Critical couplings of the well e^(−r²) + 20e^(−16r²) in two dimensions, from Birman–Schwinger traces

In the continuum in two dimensions, H = −∇² − g v(r) (ħ = 1, mass ½), with v(r) = e^(−r²) + 20e^(−16r²). Bound states with |m| = 1 appear at couplings g₁ < g₂ < …. Bound the first two from the sums Tₙ = Σⱼ gⱼ⁻ⁿ, then repeat for |m| = 2 and for |m| = 3.

Bounds are rounded outwards (lower ones down, upper ones up). Percentages come from the printed numbers.

At zero energy the radial function is r f, with f″ + 3f′/r = −g v f and f(0) = 1. It decays when the Jost function D(g) = f(∞) vanishes. Expanding f = Σ(−g)ⁿfₙ gives f₀ = 1 and fₙ₊₁(r) = ∫₀^r s v(s) [1 − (s/r)²] fₙ(s) ds/2, and these nested integrals were enclosed with piecewise Taylor polynomials in 0.4 s. With D = Σ(−g)ⁿdₙ:

d₁ = ∫ r v dr/2 = 9/16 = 0.5625
d₂ ≈ 0.1157796, d₃ ≈ 0.01226197, d₄ ≈ 0.0007862724, d₅ ≈ 0.00003369142, d₆ ≈ 1.031005×10⁻⁶

Decimals are shown rounded, and later steps use unrounded values. D is the determinant Π(1 − g/gⱼ) of a positive kernel, so T₁ = d₁, T₂ = d₁T₁ − 2d₂, and so on by Newton's identities:

T₂ ≈ 0.31640625 − 0.23155914 ≈ 0.08484711
T₃ ≈ 0.04772650 − 0.06512601 + 0.03678591 ≈ 0.01938640
T₄ ≈ 0.0109048481 − 0.0098235619 + 0.0068973573 − 0.0031450896 ≈ 0.004833554
T₅ ≈ 0.001240897, T₆ ≈ 0.0003221455

Positivity means Tₙ^(−1/n) < g₁ < Tₙ₋₁/Tₙ. By Bonferroni's inequalities, the first zero of D cut off at order n is a lower bound for odd n and an upper one for even n. A validated node count gives 3.82277 < g₁ < 3.82278, and brackets give each printed bound's relative error, from the middle of that interval.

n | Tₙ^(−1/n) | Tₙ₋₁/Tₙ | zero at order n
1 | 1.77 (54%) | none | 1.77 (54%)
2 | 3.43 (10%) | 6.63 (73%) | none
3 | 3.72 (2.7%) | 4.38 (15%) | 3.11 (19%)
4 | 3.792 (0.81%) | 4.02 (5.2%) | none
5 | 3.8128 (0.26%) | 3.896 (1.9%) | 3.783 (1.0%)
6 | 3.8193 (0.091%) | 3.852 (0.76%) | 3.8266 (0.10%)

Four traces also define a 2×2 Ritz problem, (T₁ − gT₂)(T₃ − gT₄) = (T₂ − gT₃)², or g² − 31.32941g + 108.1021 = 0. Its roots G₁ ≈ 3.9480 and G₂ ≈ 27.381 give g₁ ≤ 3.95, 1.6 times closer than T₃/T₄, and g₂ ≤ 27.4. Taking G₂⁻⁴ ≈ 1.78×10⁻⁶ out of T₄ raises that trace's bound from 3.79256 to g₁ ≥ 3.79291, which removes 1.2% of its error. Taking G₁⁻² ≈ 0.064157 out of T₂ gives g₂ ≥ 6.95, which is 24% below the node count's g₂ ≈ 9.1531.

For |m| = 2, the kernel is [1 − (s/r)⁴]/4:
d₁ = ∫ r v dr/4 = 9/32 = 0.28125
d₂ ≈ 0.03376649, d₃ ≈ 0.002336236, d₄ ≈ 0.0001061256
T₂ ≈ 0.07910156 − 0.06753298 ≈ 0.01156858
T₃ ≈ 0.0032536638 − 0.0094968253 + 0.0070087094 ≈ 0.0007655479
T₄ ≈ 0.0002153103 − 0.0003906304 + 0.0006570665 − 0.0004245023 ≈ 0.00005724410
Then g² − 95.09839g + 1069.696 = 0, so 11.49 ≤ g₁ ≤ 13.1 and, from T₃, 14.7 ≤ g₂ ≤ 82.1.

For |m| = 3, the kernel is [1 − (s/r)⁶]/6:
d₁ = ∫ r v dr/6 = 3/16 = 0.1875
d₂ ≈ 0.01582192, d₃ ≈ 0.0008054289, d₄ ≈ 0.00002797830
T₂ ≈ 0.035156250 − 0.031643847 ≈ 0.003512403
T₃ ≈ 0.0006585755 − 0.0029666107 + 0.0024162866 ≈ 0.0001082514
T₄ ≈ 0.0000202971401 − 0.0000555729680 + 0.0001510179112 − 0.0001119132176 ≈ 3.828866×10⁻⁶
Then g² − 195.1795g + 4600.855 = 0, so 22.6 ≤ g₁ ≤ 27.5 and, from T₄, 26.3 ≤ g₂ ≤ 168.

In these two cases node counts give g₁ ≈ 11.930 and 24.149, and g₂ ≈ 19.718 and 35.513, so g₂/g₁ goes from 2.39 to 1.65 and 1.47. Bargmann's 1/T₁ now falls short of g₁ by 70% and 78%, and T₂^(−1/2) by 22% and 30%. These intervals don't order the second |m| = 1 level and the first |m| = 3 level, which the node count puts at g ≈ 9.1531 and 24.149.